When does a Dirac level dive? Critical couplings of the softened Coulomb field 10 ln(1 + 1/(10r)) in two dimensions

In the continuum in two dimensions (ħ = c = 1, unit mass), the radial Dirac equations are G′ + κG/r = (1 + E − V)F and F′ − κF/r = (1 − E + V)G. Here V = −ζf, with f = 10 ln(1 + 1/(10r)). For κ = −1/2, 1/2 and −3/2, bound the ζ at which the lowest level reaches the lower continuum, E = −1. Errors are relative to that ζ.

Bounds are rounded outwards (lower ones down, upper ones up). Errors come from the printed numbers.

At E = −1, eliminating F leaves the form ∫[(G′ + κG/r)²/(ζf) + (2 − ζf)G²] dr, which is positive until the level dives. Completing the square with any y(r) gives ζ ≥ inf L, where L = (2 + y′ − 2κy/r)/((1 + y²)f). Setting the form to zero for a trial G, with averages in G², gives ζ ≤ (1 + √(1 + PK))/P, with P = ⟨f⟩ and K = ⟨(G′/G + κ/r)²/f⟩. From a simple start, and with coefficients from convex optimization, each step adds the term that does best and can be rounded and proved in interval arithmetic, with near ties going to the shorter formula. A few of the others, picked by rank, are compared with it, using unrounded and uncertified optima. The tables give L at a few radii, the lower bound's error, and the time to round and prove it. Errors are measured from the middle of a validated node count's interval.

Take κ = −1/2.
1. With y = 0.8, L = (2 + 0.8/r)/(1.64f) ≥ 0.87, tightest at r ≈ 0.13.
2. Adding ln(1 + 10r) removes 90% of the error. That gain would be 94% as large with r/(0.2 + r) and 37% with r/(0.0025 + r²). With y = 0.24 + 0.585 ln(1 + 10r), y′ + y/r = 0.24/r + 0.585(ln(1 + 10r)/r + 10/(1 + 10r)) and L ≥ 1.144, tightest at r ≈ 0.047 and 0.46.
3. Adding 1/(0.02 + r) removes 64% of the error. That gain would be 99% as large with e^(−50r) and 38% with r e^(−50r). With y = 0.284 + 0.532 ln(1 + 10r) − 0.0051/(0.02 + r), y′ + y/r = 0.284/r + 0.532(ln(1 + 10r)/r + 10/(1 + 10r)) − 0.255/(r(1 + 50r)²) and L ≥ 1.163, tightest at r ≈ 0.041 and 0.30.
4. Adding e^(−5r) removes 84% of the error. That gain would be 88% as large with r e^(−2r) and 6.9% with 1/(0.05 + r). With y = 0.02 + 0.6958 ln(1 + 10r) − 0.00497/(0.02 + r) + 0.255e^(−5r), y′ + y/r = 0.02/r + 0.6958(ln(1 + 10r)/r + 10/(1 + 10r)) − 0.2485/(r(1 + 50r)²) + 0.255(1/r − 5)e^(−5r) and L ≥ 1.172, tightest at r ≈ 0.052, 0.19 and 0.63.
A node count gives 1.17371 < ζ < 1.17372.
step | L(0.008) | L(0.051) | L(0.16) | L(0.45) | L(1) | error | time
1 | 2.39 | 0.99 | 0.88 | 1.15 | 1.79 | 26% | 10 ms
2 | 1.530 | 1.145 | 1.162 | 1.145 | 1.184 | 2.5% | 50 ms
3 | 1.178 | 1.165 | 1.168 | 1.169 | 1.241 | 0.91% | 0.2 s
4 | 1.1749 | 1.1721 | 1.1721 | 1.1727 | 1.1787 | 0.15% | 0.3 s
G = √r e^(−3.7r) has P ≈ 4.65050 and K = ⟨3.7²/f⟩ ≈ 4.33210, so ζ ≤ 1.204 (2.6%).

Take κ = 1/2.
1. With y = −0.8, L = (2 + 0.8/r)/(1.64f) ≥ 0.87, tightest at r ≈ 0.13.
2. Adding 1/√r removes 83% of the error. That gain would be 93% as large with r/(0.1 + r). With y = 0.6 − 0.485/√r, y′ − y/r = −0.6/r + 0.7275/r^(3/2) and L ≥ 1.41, tightest at r ≈ 0.022 and 0.25.
3. Adding √r removes 76% of the error. That gain would be 89% as large with ln(1 + 5r). The constant drops out. With y = −0.36/√r + 0.99√r, y′ − y/r = 0.54/r^(3/2) − 0.495/√r and L ≥ 1.493, tightest at r ≈ 0.057 and 0.47.
A node count gives 1.51862 < ζ < 1.51863.
step | L(0.007) | L(0.04) | L(0.13) | L(0.38) | L(1) | error | time
1 | 2.60 | 1.07 | 0.87 | 1.07 | 1.79 | 43% | 10 ms
2 | 1.52 | 1.44 | 1.45 | 1.46 | 2.20 | 7.2% | 80 ms
3 | 1.790 | 1.500 | 1.508 | 1.498 | 1.536 | 1.7% | 0.3 s
G = r^(3/2) e^(−6.5r) has P ≈ 3.43462 and K = ⟨(2/r − 6.5)²/f⟩ ≈ 6.11889, so ζ ≤ 1.66 (9.3%). G = r^(3/2) e^(−6.7√r) has P ≈ 3.26215 and K = ⟨(2/r − 3.35/√r)²/f⟩ ≈ 4.52307, so ζ ≤ 1.5234 (0.31%).

Take κ = −3/2.
1. With y = 0.9, L = (2 + 2.7/r)/(1.81f) ≥ 2.1, tightest at r ≈ 0.24.
2. Adding 1/(0.5 + r) removes 92% of the error. That gain would be 99.7% as large with ln(1 + 5r). With y = 1.85 − 0.757/(0.5 + r), y′ + 3y/r = 5.55/r − 1.514(3 + 4r)/(r(1 + 2r)²) and L ≥ 2.327, tightest at r ≈ 0.12 and 0.54.
3. Adding r/√(0.25 + r²) removes 68% of the error. That gain would be 87% as large with r e^(−10r). With y = 3.2 − 1.476/(0.5 + r) − 0.881r/√(0.25 + r²), y′ + 3y/r = 9.6/r − 2.952(3 + 4r)/(r(1 + 2r)²) − 7.048(1 + 3r²)/(1 + 4r²)^(3/2) and L ≥ 2.3408, tightest at r ≈ 0.086, 0.32 and 0.99.
A node count gives 2.34743 < ζ < 2.34744.
step | L(0.04) | L(0.12) | L(0.27) | L(0.55) | L(1) | error | time
1 | 3.07 | 2.23 | 2.10 | 2.28 | 2.72 | 11% | 9 ms
2 | 2.540 | 2.328 | 2.339 | 2.328 | 2.379 | 0.87% | 70 ms
3 | 2.4177 | 2.3444 | 2.3421 | 2.3460 | 2.3415 | 0.28% | 0.2 s
G = r^(3/2) e^(−6r) has P ≈ 3.21554 and K = ⟨6²/f⟩ ≈ 13.7039, so ζ ≤ 2.399 (2.2%). G = r^(5/2) e^(−13r^(1/3)) has P ≈ 3.31468 and K = ⟨(1/r − 13/(3r^(2/3)))²/f⟩ ≈ 13.6202, so ζ ≤ 2.3511 (0.16%).

The local and trial bounds alone prove that κ = −1/2 dives before κ = 1/2, and prove that κ = 1/2 dives before κ = −3/2.